At which order in the interaction does each density-matrix bound fail? Isocyanosilylene (HSiNC), (6e, 6o)

The model geometry is planar Cs, with these bond lengths in Å: Si–N 1.77; C–N 1.18; Si–H 1.44. Angles: Si–N–C 180°, H–Si–N 99°. H is the Coulomb Hamiltonian of 6 electrons in the 6 active orbitals of a ¹A′ CASSCF/cc-pVDZ solution, with 11 inner orbitals (10 a′, 1 a″) kept full. The orbitals listed are the canonical Hartree–Fock orbitals of this H. This finite model is defined by its integrals in double precision, and its lower bounds say nothing about the continuum.

Orbitals (Cs labels; main atomic weights; outer means beyond the valence shells):
1 (a′): on C; C 2s 63%, C 2p 34%
2 (a″): π(C–N); N 2p 69%, C 2p 26%
3 (a′): in-plane π(C–N); N 2p 66%, C 2p 32%
4 (a″): π*(C–N); C 2p 73%, N 2p 25%
5 (a′): in-plane π*(C–N); C 2p 66%, N 2p 32%
6 (a″): outer

The determinant Φ with occupations |222000⟩ lies at −381.7755 hartree. E is H's lowest singlet eigenvalue, in millihartree (mEh) from there, and −E will be called the correlation energy. Now let F be Φ's Fock operator and H(λ) = F + λ(H − F), with integrals again in double precision. E(λ) is its lowest singlet eigenvalue minus ⟨Φ|H(λ)|Φ⟩. How do the lower bounds on E(λ)/λ² depend on λ?

Energy bounds are rounded outwards (lower ones down, upper ones up). The gaps and percentages that follow come from the printed numbers.

⟨H⟩ is linear in the one- and two-electron density matrices (the moments), so its minimum under conditions that every state obeys is a lower bound, here certified in interval arithmetic. The minimizing moments are called the optimum. With annihilators a, occupations n = a†a and their total N, ⟨B†B⟩ ≥ 0 for any linear combination B of monomials aa (D), a†a† (Q) or a†a (G). For aaa (T1) or a†aa (T2), the three-electron terms cancel in ⟨B†B + BB†⟩ ≥ 0. The moments are spin-invariant, and obey the sum rules ⟨X(N − 6)⟩ = ⟨XS_z⟩ = 0 for X = 1 or a†a.

The orbital energies are −521, −512, −500, 282, 316, 1207 mEh. As λ → 0, E/λ² tends to the MP2 energy. In it, moving electrons i,j → a,b gives −c(x² + y² − xy)/Δ, with the repulsion integrals x = (i,a|j,b) and y = (i,b|j,a), the rise Δ in orbital energies, and c = 1, 2 or 4 orderings of the indices. The largest terms are:
2,3 → 4,5: (2,4|3,5) = 103 and (2,5|3,4) = 12, so −4×(103² + 12² − 103×12)/1610 = −23.6
3,3 → 5,5: (3,5|3,5) = 148, so −148²/1632 = −13.4
2,2 → 4,4: (2,4|2,4) = 111, so −111²/1588 = −7.8
1,1 → 4,4: (1,4|1,4) = 91, so −91²/1606 = −5.2
2,3 → 5,6: (2,5|3,6) = 7 and (2,6|3,5) = 53, so −4×(7² + 53² − 7×53)/2535 = −3.9
1,1 → 5,5: (1,5|1,5) = 67, so −67²/1674 = −2.7
2,2 → 4,6: (2,4|2,6) = 52, so −2×52²/2513 = −2.2
From unrounded integrals, all terms add up to −62.23 (uncertified).

Bounds on E/λ², from above by the numerically exact full-CI state Ψ, with each gap as a share of that correlation energy. Pauli caps each spin orbital at one electron, and – was not solved. At λ = 2, the lowest state is no longer one that resembles Φ.
λ | weight of Φ | upper | D+Pauli | DQ | DG | DQG | DQG+T1 | DQG+T1+T2
1/32 | 0.99996 | −62.601 | −15319 (24371%) | −187.1 (199%) | −69.02 (10%) | −63.613 (1.6%) | −62.828 (0.36%) | –
1/16 | 0.99986 | −62.979 | −8176 (12882%) | −188.0 (199%) | −69.51 (10%) | −64.027 (1.7%) | −63.211 (0.37%) | –
1/8 | 0.9994 | −63.7640 | −4617 (7141%) | −190.2 (198%) | −70.55 (11%) | −64.904 (1.8%) | −64.014 (0.39%) | −63.7645 (0.00078%)
1/4 | 0.9975 | −65.4483 | −2844 (4245%) | −195.1 (198%) | −72.83 (11%) | −66.841 (2.1%) | −65.776 (0.50%) | −65.4507 (0.0037%)
1/2 | 0.9887 | −69.3453 | −1942 (2700%) | −209.0 (201%) | −78.34 (13%) | −71.51 (3.1%) | −70.017 (0.97%) | −69.3652 (0.029%)
1 | 0.938 | −80.094 | −1451 (1712%) | −260.1 (225%) | −94.84 (18%) | −85.26 (6.4%) | −82.43 (2.9%) | −80.314 (0.27%)
2 | 0.000 | −144.41 | −1073 (643%) | −602 (317%) | −191.0 (32%) | −170.3 (18%) | −156.19 (8.2%) | −152.21 (5.4%)
−1/2 | 0.9922 | −57.3766 | −2318 (3940%) | −175.7 (206%) | −62.75 (9.4%) | −58.651 (2.2%) | −57.871 (0.86%) | −57.3857 (0.016%)
−1 | 0.971 | −54.2270 | −1555 (2768%) | −170.9 (215%) | −59.62 (9.9%) | −56.134 (3.5%) | −55.318 (2.0%) | −54.2847 (0.11%)
seconds at λ = 1 | – | – | 0.02 | 0.03 | 0.04 | 0.05 | 0.09 | 0.5

If a gap in E goes as λᵖ, then doubling λ multiplies the gap in E/λ² by 2ᵖ⁻².
conditions | λ | p
D+Pauli | 1/32 to 1/16 | 2 + log₂(8113.021/15256.399) = 1.1
DQ | 1/32 to 1/16 | 2 + log₂(125.021/124.499) = 2.0
DG | 1/32 to 1/16 | 2 + log₂(6.531/6.419) = 2.0
DQG | 1/32 to 1/16 | 2 + log₂(1.048/1.012) = 2.1
DQG+T1 | 1/32 to 1/16 | 2 + log₂(0.232/0.227) = 2.0
DQG+T1+T2 | 1/4 to 1/2 | 2 + log₂(0.0199/0.0024) = 5.1
To judge by these couplings: D+Pauli fails already at first order; DQ, DG, DQG and DQG+T1 get the second-order (MP2) term wrong; DQG+T1+T2 has an error that falls much faster than λ².

An eigenvalue is the least value of a condition's mean square over B with coefficients of norm 1. These are uncertified, like the moments below (– if above −10⁻⁵).
λ | 1/8 | 1/4 | 1/2 | 1 | 2 | −1/2 | −1
G at the DQ optimum | −0.0064 | −0.027 | −0.12 | −0.47 | −2.0 | −0.077 | −0.25
T1 at the DQG optimum | −0.00003 | −0.00016 | −0.00083 | −0.0070 | −0.15 | −0.00034 | −0.0015
T2 at the DQG optimum | −0.00005 | −0.00025 | −0.0014 | −0.011 | −0.16 | −0.00041 | −0.0019

At λ = 1/4, the DQ optimum violates G, for example on orbitals 2 [π(C–N)], 3 [in-plane π(C–N)], 4 [π*(C–N)] and 5 [in-plane π*(C–N)]. Take B₁ = a†₅↑a₃↑, B₂ = a†₃↓a₅↓ and B₃ = a†₂↑a₄↑.
rounded mean of | Ψ | DQ
B₁†B₁ = n₃↑(1−n₅↑) = n₃↑ − n₃↑n₅↑ | 0.9988 | 0.9968
B₂†B₂ = (1−n₃↓)n₅↓ = n₅↓ − n₃↓n₅↓ | 0.0011 | 0.0030
B₃†B₃ = (1−n₂↑)n₄↑ = n₄↑ − n₂↑n₄↑ | 0.0008 | 0.0029
B₁†B₂ = a†₃↑a₅↑a†₃↓a₅↓ = a†₃↑a†₃↓a₅↓a₅↑ | −0.0240 | −0.0587
B₁†B₃ = a†₃↑a₅↑a†₂↑a₄↑ = a†₂↑a†₃↑a₅↑a₄↑ | −0.0142 | −0.0559
B₂†B₃ = a†₅↓a₃↓a†₂↑a₄↑ = −a†₂↑a†₅↓a₄↑a₃↓ | 0.0006 | 0.0000
For B = B₁ + 6B₂ + 6B₃, the last column gives ⟨B†B⟩ = 0.9968 + 36×0.0030 + 36×0.0029 − 12×0.0587 − 12×0.0559 + 72×0.0000 = −0.1660, against 0.6520 in Ψ.

At λ = 1/4, the DQG optimum violates T1, for example on orbitals 1 [on C], 3 [in-plane π(C–N)] and 5 [in-plane π*(C–N)]. For B = a₅↑a₃↑a₁↑ (braces are anticommutators), {B†, B} = n₁↑n₃↑n₅↑ + (1−n₁↑)(1−n₃↑)(1−n₅↑) = 1 − n₁↑ − n₃↑ − n₅↑ + n₁↑n₃↑ + n₁↑n₅↑ + n₃↑n₅↑ has the mean 0.00001 in Ψ, but −0.00005 in that optimum.

At λ = 1/4, the DQG optimum violates T2, for example on orbitals 3 [in-plane π(C–N)], 4 [π*(C–N)] and 5 [in-plane π*(C–N)]. Take B₁ = a†₅↓a₄↓a₃↑ and B₂ = a†₄↑a₅↑a₃↑.
rounded mean of | Ψ | DQG
{B₁†, B₁} = n₃↑n₄↓(1−n₅↓) + (1−n₃↑)(1−n₄↓)n₅↓ = n₅↓ + n₃↑n₄↓ − n₃↑n₅↓ − n₄↓n₅↓ | 0.00123 | 0.00116
{B₂†, B₂} = n₃↑(1−n₄↑)n₅↑ + (1−n₃↑)n₄↑(1−n₅↑) | 0.00014 | −0.00001
{B₁†, B₂} = [n₃↑ + (1−n₃↑)]a†₄↑a†₄↓a₅↓a₅↑ = a†₄↑a†₄↓a₅↓a₅↑ | 0.00026 | 0.00022
The last column's −0.00001 for B₂ is already impossible, and the cross term makes it worse. For B = B₁ − 4B₂, ⟨B†B + BB†⟩ = 0.00116 − 16×0.00001 − 8×0.00022 = −0.00076, against 0.00139 in Ψ.

At λ = 2, the DQ optimum violates G, for example on orbitals 1 [on C], 2 [π(C–N)] and 5 [in-plane π*(C–N)]. Take B₁ = a†₂↓a₅↓ and B₂ = a†₂↑a₁↑.
rounded mean of | Ψ | DQ
B₁†B₁ = (1−n₂↓)n₅↓ = n₅↓ − n₂↓n₅↓ | 0.128 | 0.055
B₂†B₂ = n₁↑(1−n₂↑) = n₁↑ − n₁↑n₂↑ | 0.280 | −0.055
B₁†B₂ = a†₅↓a₂↓a†₂↑a₁↑ = a†₂↑a†₅↓a₂↓a₁↑ | 0.002 | −0.739
The last column's −0.055 for B₂ is already impossible, and the cross term makes it worse. For B = B₁ + B₂, ⟨B†B⟩ = 0.055 − 0.055 − 2×0.739 = −1.478, against 0.412 in Ψ.

At λ = −1, the DG optimum violates Q, for example on orbitals 1 [on C], 3 [in-plane π(C–N)] and 5 [in-plane π*(C–N)]. Take B₁ = a†₅↑a†₅↓, B₂ = a†₃↑a†₃↓ and B₃ = a†₁↑a†₁↓.
rounded mean of | Ψ | DG
B₁†B₁ = (1−n₅↑)(1−n₅↓) = 1 − n₅↑ − n₅↓ + n₅↑n₅↓ | 0.9784 | 0.9779
B₂†B₂ = (1−n₃↑)(1−n₃↓) = 1 − n₃↑ − n₃↓ + n₃↑n₃↓ | 0.0060 | 0.0059
B₃†B₃ = (1−n₁↑)(1−n₁↓) = 1 − n₁↑ − n₁↓ + n₁↑n₁↓ | 0.0027 | 0.0022
B₁†B₂ = a₅↓a₅↑a†₃↑a†₃↓ = a†₃↑a†₃↓a₅↓a₅↑ | 0.0748 | 0.0831
B₁†B₃ = a₅↓a₅↑a†₁↑a†₁↓ = a†₁↑a†₁↓a₅↓a₅↑ | 0.0295 | 0.0474
B₂†B₃ = a₃↓a₃↑a†₁↑a†₁↓ = a†₁↑a†₁↓a₃↓a₃↑ | 0.0024 | −0.0005
For B = B₁ − 6B₂ − 5B₃, the last column gives ⟨B†B⟩ = 0.9779 + 36×0.0059 + 25×0.0022 − 12×0.0831 − 10×0.0474 − 60×0.0005 = −0.2559, against 0.2133 in Ψ.

The DQ gap is 12 times the DG gap with repulsion (λ = 1), and 22 times it with attraction (λ = −1).